Bounds on the magnetization curve of the spin-1/2 Heisenberg antiferromagnet on the rectangular lattice, J = (1/2, 1)

Spins 1/2 sit on the infinite rectangular lattice (a square lattice of coupled chains). Its 2D cell has one site (A), and A(1,0) is A shifted by (1,0) cells. Each cell's two bonds form two symmetry classes:
class 1, J₁ = 1/2: A–A(1,0) (making chains)
class 2, J₂ = 1: A–A(0,1) (making chains)
H = Σ J Sᵢ·Sⱼ − h Σ Sᶻᵢ counts each bond once, with ħ = 1. Bound the ground-state energy per site e at every h ≥ 0, and the field h* at which all spins become polarized.

Decimal bounds and ranges are rounded outwards (lower ends down, upper ends up). Gaps come from the rounded bounds.

Let c₁, c₂ be the mean of ⟨S·S⟩ over each class, and m that of ⟨Sᶻ⟩. Then e = (1/2)c₁ + c₂ − hm. A piece with total spin T has Tᶻ ≤ T, so any rising line under its levels, plotted against T, is an operator inequality in Tᶻ. Averaged over the piece's symmetry copies, it holds for these means in any state. S₁, S₂, … are a piece's spins as listed, and a sum of spins shares its letter with its quantum number.

The bond A–A(1,0) has levels −3/4, 1/4 at T = 0, 1, so c₁ ≥ max[−3/4, 2m − 3/4].
The bond A–A(0,1) likewise gives c₂ ≥ max[−3/4, 2m − 3/4].
(a) On the three-arm star {A, A(1,0), A(0,1), A(0,−1)}, K = S₂+S₃+S₄ and T = S₁+K give S₁·K = (1/2)T(T+1) − (1/2)K(K+1) − 3/8. Its lowest level for each T is −3/4, −5/4, 3/4 at T = 0, 1, 2, and Tᶻ averages to 4m. So
  c₁ + 2c₂ ≥ max[−5/4, 8m − 13/4].
(b) On the square {A, A(1,1), A(1,0), A(0,1)} (opposite corners first), K = S₁+S₂, L = S₃+S₄ and T = K+L give K·L = (1/2)T(T+1) − (1/2)L(L+1) − (1/2)K(K+1). Its lowest level for each T is −2, −1, 1 at T = 0, 1, 2, and Tᶻ averages to 4m. So
  2c₁ + 2c₂ ≥ max[−2, 4m − 2, 8m − 3].

Minimizing e under these, with c₁ ≤ 1/4, c₂ ≤ 1/4 and |m| ≤ 1/2, gives a broken line:
h | optimal c₁, c₂ | optimal m | e ≥
0 to 2 | −1/4, −1/2 | 1/8 | −5/8 − (1/8)h
2 to 3 | −1/4, −1/4 | 1/4 | −3/8 − (1/4)h
above 3 | 1/4, 1/4 | 1/2 | 3/8 − (1/2)h
As e is concave in h, and its slope is at least −1/2, only the corners need proof, each by a positive combination of the inequalities:
  h = 0: e = (1/2)(c₁ + 2c₂) ≥ −5/8
  h = 2: e = (1/2)(c₂ − 2m) + (1/2)(c₁ + c₂ − 2m) ≥ −3/8 − 1/2 = −7/8
  h = 3: e = (1/2)(c₁ − 2m) + (c₂ − 2m) ≥ −3/8 − 3/4 = −9/8

Trial states give upper bounds. In the cone state the spins have an azimuth advancing by 180° and 180° per cell along the axes, and one polar angle θ. So e ≤ −(3/8) sin²θ + (3/8) cos²θ − (1/2)h cos θ, which is least at cos θ = (1/3)h, up to 1.
State 1 has all spins up: c₁ = 1/4, c₂ = 1/4 and m = 1/2, so e ≤ 3/8 − (1/2)h.

The pieces are added one at a time below. Gaps are relative to 0.375, the size of the trial energy at h = 0. The last column is what the inequalities allow once e is at most the trial energy, before that is rounded.
h | e ≥ from bonds | with (a) | with (b) | e ≤ | gap | m over its saturated value
0 | −1.125 | −0.625 | −0.625 | −0.375 (cone) | 67% | ≤ 0.50
0.5 | −1.125 | −0.709 | −0.688 | −0.395 (cone) | 78% | ≤ 0.59
1 | −1.125 | −0.792 | −0.750 | −0.458 (cone) | 78% | ≤ 0.67
1.5 | −1.125 | −0.875 | −0.813 | −0.562 (cone) | 67% | ≤ 0.75
2 | −1.125 | −0.959 | −0.875 | −0.708 (cone) | 45% | 0.08 to 0.84
2.5 | −1.125 | −1.042 | −1.000 | −0.895 (cone) | 28% | 0.21 to 0.92

Above h = 3 the lower bound equals the polarized state's energy, so h* ≤ 3. The cone is lower than that state up to h = 3. So h* = 3 exactly.